Bounds on the spread of a π₁ hole in 2-cyanopyridine

2-Cyanopyridine, C₆H₄N₂, is the planar ring N–C(CN)–CH–CH–CH–CH, numbered 1 to 6 in that order, with C7–N8 on C2. The ring atoms lie on a circle in the yz plane, with z pointing from its centre to N1 and numbers increasing from +z towards +y, and outside bonds are radial. It has N1–C2 = 1.33, C2–C3 = 1.41, C3–C4 = 1.40, C4–C5 = 1.40, C5–C6 = 1.40, C6–N1 = 1.33, C2–C7 = 1.44, C7–N8 = 1.16 and C–H = 1.09 Å. Ĥ is the Coulomb Hamiltonian of 8 π electrons (46 more are frozen) in 8 orbitals: π₁² π₂² π₃² π₄² of Hartree–Fock (RHF) in cc-pVDZ, and the 4 virtual π combinations closest to the STO-3G space. Its rounded integrals define a finite-basis problem, not the continuum one. Energies are in eV, with totals counted from E(RHF) = −338.447 Eh. The Fock levels are π₁ −15.87 (26% on C2), π₂ −13.27, π₃ −11.01 (35% on C4), π₄ −9.97, π₅ 4.05 (25% on C2), π₆ 5.18 (32% on C6), π₇ 9.22 (29% on C7) and π₈ 12.32 (23% on C2). Percentages are uncertified weights of orbitals on atoms and, below, of vectors in excitations i → a of the RHF determinant (only the largest are listed).

ψ is the lowest of 1764 ¹A′ states (in Cs). An electron is suddenly removed from π₁. Bound the probability F(t) that the ion is left less than t above ψ, from k Lanczos steps on the normalized hole state. Their diagonal and off-diagonal elements a_k and b_k are fixed by its first 2k energy moments (ψ comes from an untimed, verified diagonalization). Bounds are rounded outwards. Widths are taken from the printed bounds; other table entries, intermediate steps and diagnostics use unrounded values.

The π₁ spin orbital has occupation 0.9809, and its hole spreads over 2352 ²A″ states with mean a₁ = 16.280, against Koopmans' 15.87. The variance, b₁² = 3.318², is 10% π₃ π₄ → π₆, 10% π₃² → π₅ and 8.6% π₂ π₄ → π₅. By Cantelli, F(12) ≤ 3.318²/(3.318² + 4.280²) ≈ 0.376 and F(24) ≥ 7.720²/(3.318² + 7.720²) > 0.843.

With a₂ = 23.806 and b₂ = 7.477, the orthonormal polynomials at t = 18 are p₁ = 1.720/3.318 = 0.5184 and p₂ = (−5.806×0.5184 − 3.318)/7.477 = −0.8463. So a line at 18 can hold at most 1/(1 + 0.5184² + 0.8463²) ≈ 0.504. It does so when the Lanczos matrix is extended to 3×3 with the diagonal element 18 − 7.477×0.5184/(−0.8463) ≈ 22.6, which gives the rounded weights 0.4687 at 13.6, 0.5038 at 18 and 0.0275 at 31.1. By the Chebyshev–Markov–Stieltjes inequalities, its weight below t, without and with that line, encloses the true one: F(18) is in [0.468, 0.973]. No gap is needed.

The chain goes on with (a, b) = (33.0, 8.6), (39.8, 13.5), …, and 32 steps take 200 ms. The table bounds F(t), and its last row the most that any cell of a fine partition of the energy axis can hold:
t | k = 1 | k = 2 | k = 4 | k = 8 | k = 16 | k = 32
12 | [0, 0.376] | [0, 0.193] | [0, 0.029] | [0, 0.007] | [0, 0.005] | [0, 0.001]
14 | [0, 0.680] | [0, 0.596] | [0, 0.477] | [0, 0.402] | [0.003, 0.242] | [0.025, 0.027]
15 | [0, 0.871] | [0, 0.871] | [0.147, 0.777] | [0.317, 0.739] | [0.531, 0.716] | [0.701, 0.704]
16 | [0, 0.994] | [0.063, 0.947] | [0.475, 0.804] | [0.568, 0.762] | [0.678, 0.720] | [0.703, 0.706]
17 | [0.044, 1] | [0.276, 0.963] | [0.591, 0.833] | [0.637, 0.788] | [0.696, 0.728] | [0.703, 0.713]
18 | [0.211, 1] | [0.468, 0.973] | [0.642, 0.876] | [0.670, 0.828] | [0.702, 0.752] | [0.706, 0.726]
20 | [0.556, 1] | [0.682, 0.988] | [0.701, 0.978] | [0.717, 0.965] | [0.737, 0.950] | [0.783, 0.920]
24 | [0.843, 1] | [0.847, 1] | [0.921, 0.995] | [0.946, 0.991] | [0.958, 0.988] | [0.965, 0.986]
any one line | ≤ 1 | ≤ 0.93 | ≤ 0.75 | ≤ 0.70 | ≤ 0.69 | ≤ 0.68

Diagonalization (uncertified) finds the main lines 0.025 at 12.90 (74% π₂ hole), 0.68 at 14.46 (63% π₁ hole), 0.10 at 19.35 (14% π₃² → π₆) and 0.060 at 20.77 (14% π₂ π₄ → π₅). The widest interval left, at t = 20, is 0.65 eV from the line at 19.35. By k = 32, at least 32% of the π₁ hole is provably outside its strongest line.

For each hole, the same bounds on F at a window's two ends bound the weight in it:
hole | occupation | a₁ | b₁ | k | heaviest Ritz line | window | weight in it
π₁ | 0.981 | 16.28 | 3.32 | 32 | 0.678 at 14.46 | 12 to 16 | [0.702, 0.706]
π₂ | 0.972 | 13.95 | 2.65 | 32 | 0.802 at 12.90 | 11 to 15 | [0.839, 0.848]
π₃ | 0.959 | 11.76 | 3.31 | 32 | 0.924 at 10.87 | 9 to 13 | [0.924, 0.925]
π₄ | 0.957 | 10.75 | 3.12 | 32 | 0.944 at 10.03 | 8 to 12 | [0.944, 0.945]